Relaxation rate of a birth–death process with stimulated and spontaneous emission

A count n = 0, 1, 2, … rises by one at rate b(n) = (n + 1) (stimulated and spontaneous emission) and falls by one at rate d(n) = 2n + 2 min(n, 5) (decay + service). Bound the generator's gap Δ, with no cut-off on n.

Bounds are rounded outwards (lower ones down, upper ones up), and the constant B in Hardy's inequality is rounded up. Percentages come from the printed bounds.

For any observable f, the differences f(n+1) − f(n) decay under a tridiagonal matrix whose row n is −d(n), a(n) = b(n) + d(n+1), −b(n+1). Constants drop out, so its lowest level is Δ. A positive trial vector with successive ratios v(n) gives Chen's Barta-type bound Δ ≥ inf κ(n), κ = a(n) − d(n)/v(n−1) − b(n+1)v(n).
With v = 1, κ = 1 for n ≥ 5, and runs 3, 3, 3, 3, 3, 1, 1, 1, …. Its least value is at n = 5, so Δ ≥ 1.
With v = 7/6, κ = (5n + 88)/42 for n ≥ 5, and runs 8/3, 43/14, 73/21, 163/42, 30/7, 113/42, …. Its least value is at n = 0, so Δ ≥ 8/3.

From π(n+1)/π(n) = b(n)/d(n+1), the equilibrium π runs 0.750, 0.187, 0.047, 0.012, 0.0029, …, with median 0. Hardy's inequality gives Δ ≥ 1/(4B), where B is the largest product of a tail's probability and the resistance Σ1/(πb) between it and the median. From the unrounded π, the largest is 0.2500 × 1.333 for n ≥ 1. So Δ ≥ 1/(4 × 0.334) ≥ 0.748.

To force κ ≥ x, take p(n) = b(n+1)v(n) from the pivots p(n) = a(n) − x − b(n)d(n)/p(n−1):
n | b | d | a | p at x = 2.98, rounded down | at 2.99, up
0 | 1 | 0 | 5 | 2.02 | 2.01
1 | 2 | 4 | 10 | 3.05 | 3.03
2 | 3 | 8 | 15 | 4.15 | 4.09
3 | 4 | 12 | 20 | 5.45 | 5.28
4 | 5 | 16 | 25 | 7.34 | 6.86
5 | 6 | 20 | 28 | 8.67 | 7.52
6 | 7 | 22 | 31 | – | 7.54
7 | 8 | 24 | 34 | – | 5.55
8 | 9 | 26 | 37 | – | −8.15
As p(5) ≥ (6/5)b(6), continue with v = 6/5. Then κ(6 + j) − 2.98 ≥ (20j + 13)/150 ≥ 0, so Δ ≥ 2.98. The pivot −8.15 shows that a finite block has a level at or below 2.99, so Δ ≤ 2.99.

The same two tests, with x optimized:
pivots kept | tail v | Δ ≥ | Δ ≤ | width over the best upper bound | seconds
2 | 6/5 | 2.78 | 3.73 | 32% | 0.02
5 | 11/9 | 2.9830 | 3.042 | 2.0% | 0.02
7 | 6/5 | 2.98492 | 2.999 | 0.47% | 0.02
9 | 7/6 | 2.98560 | 2.9889 | 0.11% | 0.02
11 | 8/7 | 2.98572 | 2.98653 | 0.027% | 0.02
14 | 10/9 | 2.98575 | 2.98586 | 0.0037% | 0.02
16 | 11/10 | 2.98575 | 2.98579 | 0.0013% | 0.02

So 2.98575 ≤ Δ ≤ 2.98579, a width of 0.0013% of the upper bound. Hardy reaches 25% of that bound, and v = 7/6 reaches 89%. The test function n has ⟨b⟩/Var n ≈ 1.33/0.446, about 1.00 times that bound (uncertified).